Exact dimer ground states of a spin-(2, 2, ½) chain with one dimer and a lone spin per cell

Each cell n ∈ ℤ has spins aₙ, bₙ and cₙ of lengths 2, 2 and ½ (ħ = 1), in that order. With Tₙ = aₙ + bₙ,

H = D + λV, D = Σₙ 0.5 Tₙ², V = Σₙ [aₙ·Tₙ₊₁ + cₙ·Tₙ₊₁].

Singlets on these dimers have energy 0. Bracket the range −λ₋ ≤ λ ≤ λ₊ in which no state is lower.

Bounds are rounded outwards (lower ones down, upper ones up), but values after ≈ are rounded to the nearest. Percentages come from the printed bounds.

If C is a spin, or a sum of spins, outside a dimer of total spin T, and has length at most ℓ, then −r T²/2 ≤ C·T ≤ ℓ T²/2, with r = 1 for ℓ = ½ and ℓ + 1 otherwise, the triplet being the worst case. H ≥ 0 as long as each dimer's term in D pays for its terms in λV.

For λ > 0, the terms of V, grouped by dimer, obey (aₙ₋₁ + cₙ₋₁)·Tₙ ≥ −(7/2) Tₙ²/2, so λ₊ ≥ 2/7.

Any state with ⟨λV⟩ < 0 wins once |λ| > ⟨D⟩/|⟨V⟩|. Trial states that gained little or nothing are left out. As a product state that repeats every two cells, couple c₁ + a₂ (spin 5/2) with b₂ to total spin ½, pointing down, so that ⟨c₁·b₂⟩ = −7/5, ⟨a₂·b₂⟩ = −28/5, ⟨cᶻ₁⟩ = −7/30, ⟨aᶻ₂⟩ = −14/15 and ⟨bᶻ₂⟩ = 2/3; likewise c₂ + a₃ with b₃, pointing up. Per cell this has ⟨D⟩ = 2/5 and ⟨V⟩ = −146/225, so λ₊ ≤ 45/73 ≈ 0.6164. The best state of a finite run, with singlets and unpolarized lone spins elsewhere, gives λ₊ ≤ 0.4419 on a₁…b₂ (total spin ½) and 0.4039 on c₁…b₃ (0). Matrix-product states of bond dimension χ give λ₊ ≤ 0.7545/2.0306 ≤ 0.3716 (χ = 8), 0.7289/2.0429 ≤ 0.3568 (χ = 16) and 0.7039/1.9910 ≤ 0.3536 (χ = 32). Optimally weighted clusters of up to 7 spins add nothing visible to 2/7. So 2/7 ≤ λ₊ ≤ 0.3536. The upper bound comes from the state with χ = 32, by a separate certificate that is not printed.

For λ < 0, the terms of −V, grouped by dimer, obey −(aₙ₋₁ + cₙ₋₁)·Tₙ ≥ −(5/2) Tₙ²/2, so λ₋ ≥ 2/5.

As a product state that repeats every cell, point a₁, b₁, c₁ up. Per cell this has ⟨D⟩ = 10 and ⟨V⟩ = 10, so λ₋ ≤ 1. Finite runs give λ₋ ≤ 0.5885 on a₁…b₂ (total spin 3/2) and 0.5621 on c₁…b₃ (2). Matrix-product states give λ₋ ≤ 1.4237/2.6023 ≤ 0.5471 (χ = 4), 0.8804/1.8148 ≤ 0.4852 (χ = 8), 0.6978/1.4787 ≤ 0.472 (χ = 16) and 0.6335/1.3528 ≤ 0.4683 (χ = 32). Sharing each term among its copies in a cluster, equally or optimally, gives these lower bounds on λ₋:

best cluster tried of each length | equal shares | optimized | short of 0.4683 by | time
a₁…b₂ | 0.294 | 0.3999 | 15% | 0.06 s
c₁…b₃ | 0.321 | 0.410 | 12% | 0.2 s
c₁…c₃ | 0.321 | 0.410 | 12% | 0.5 s

So 0.41 ≤ λ₋ ≤ 0.4683. The lower bound comes from the row c₁…b₃, and the upper from the state with χ = 32, by separate certificates that are not printed.